Sharing the kinetic energy among the terms of the potential −10/√r + r in four dimensions

In the continuum in four dimensions, H = −∇² + V(r) (ħ = 1, mass ½), with V(r) = −10/√r + r. Bound the lowest level E for ℓ = 0, ℓ = 2 and ℓ = 4 by splitting H into two one-term problems. Errors, in brackets, are relative to the kinetic energy.

Bounds are rounded outwards (lower ones down, upper ones up), and the scaled levels ε are rounded down. Errors come from the printed numbers.

Give each term a share x of T = −∇². The lowest level of a sum is at least the sum of the lowest levels, which by scaling are 10^(4/3) ε/x^(1/3) for −10/√r and x^(1/3) ε for r. Each ε is the level for coefficients of unit size. It depends on λ, where the centrifugal term is (λ² − ¼)/r². Validated node counts bound ε from below. The best shares make ⟨T⟩ equal in the pieces' own ground states. Next, λ²/r² can have its own shares y, so that a piece's kinetic part is proportional to x(−d²/dr² − 1/(4r²)) + yλ²/r², and its own λ is λ√(y/x). The best y make the pieces agree on ⟨1/r²⟩ too. Moments are uncertified, as is a piece's slack, which is its energy in the true state minus its lowest level. Errors are measured from the middle of the true level's interval.

For ℓ = 0, λ = 1, and the true level has −6.248041 < E < −6.248040, ⟨T⟩ ≈ 3.15 and ⟨1/r²⟩ ≈ 1.89. With ε = −0.34284 and 2.87209, equal shares give −9.306 + 2.280, or E ≥ −7.03 (25%), and ⟨T⟩ ≈ 6.20 and 1.52. Shares 0.832 and 0.168 give −7.8533 + 1.5848, or E ≥ −6.269 (0.67%), with ⟨T⟩ ≈ 3.15 and 3.14, and ⟨1/r²⟩ ≈ 1.94 and 1.67. With both kinds of share:
term | x | y | own λ | ε | level | ⟨1/r²⟩ | share of slack
−10/√r | 0.77 | 0.871 | 1.0636 | −0.334171 | −7.85486 | 1.90 | 25%
r | 0.23 | 0.129 | 0.74891 | 2.61058 | 1.59948 | 1.90 | 75%
This sums to E ≥ −6.2554 (0.23%), so y removes 65% of the error. The radial function exp(−½r/b) has ⟨H⟩ ≈ 0.25/b² − 5.53892/√b + 4b. At b = 0.281 that is 3.1661 − 10.4489 + 1.1240, so E ≤ −6.158 (2.9%). The radial function exp(−½(r/b)^1.3) has ⟨H⟩ ≈ 0.6816716/b² − 7.1420673/√b + 2.308578b. At b = 0.465 that is 3.152603 − 10.473636 + 1.073489, so E ≤ −6.24754 (0.016%).

For ℓ = 2, λ = 3, and the true level has −1.676685 < E < −1.676684, ⟨T⟩ ≈ 2.86 and ⟨1/r²⟩ ≈ 0.256. With ε = −0.200595 and 4.65816, equal shares give −5.4450 + 3.6972, or E ≥ −1.748 (2.5%), and ⟨T⟩ ≈ 3.63 and 2.46. Shares 0.599 and 0.401 give −5.1268 + 3.4350, or E ≥ −1.692 (0.54%), with ⟨T⟩ ≈ 2.85 and 2.86, and ⟨1/r²⟩ ≈ 0.263 and 0.246. With both kinds of share:
term | x | y | own λ | ε | level | ⟨1/r²⟩
−10/√r | 0.46 | 0.631 | 3.5136 | −0.1836 | −5.12413 | 0.256
r | 0.54 | 0.369 | 2.4799 | 4.23131 | 3.44566 | 0.256
This sums to E ≥ −1.6785 (0.063%), so y removes 88% of the error. The radial function r² exp(−½(r/b)^1.5) has ⟨H⟩ ≈ 1.682077/b² − 5.9807188/√b + 2.99036b. At b = 0.768 that is 2.851829 − 6.824530 + 2.296596, so E ≤ −1.67610 (0.020%).

For ℓ = 4, λ = 5, and the true level has 0.8433372 < E < 0.8433373, ⟨T⟩ ≈ 3.07 and ⟨1/r²⟩ ≈ 0.107. With ε = −0.149577 and 6.14867, equal shares give −4.0601 + 4.8802, or E ≥ 0.820 (0.76%), and ⟨T⟩ ≈ 2.71 and 3.25. Shares 0.455 and 0.545 give −4.1898 + 5.0224, or E ≥ 0.832 (0.37%), with ⟨T⟩ ≈ 3.07 and 3.07, and ⟨1/r²⟩ ≈ 0.109 and 0.105. With both kinds of share:
term | x | y | own λ | ε | level | ⟨1/r²⟩
−10/√r | 0.31 | 0.476 | 6.1957 | −0.131514 | −4.186503 | 0.107
r | 0.69 | 0.524 | 4.3572 | 5.69128 | 5.029131 | 0.107
This sums to E ≥ 0.84262 (0.023%), so y removes 94% of the error. The radial function r⁴ exp(−½(r/b)^1.5) has ⟨H⟩ ≈ 2.21919725/b² − 5.1459646/√b + 3.94523955b. At b = 0.85 that is 3.0715533 − 5.5815823 + 3.3534536, so E ≤ 0.843425 (0.0029%).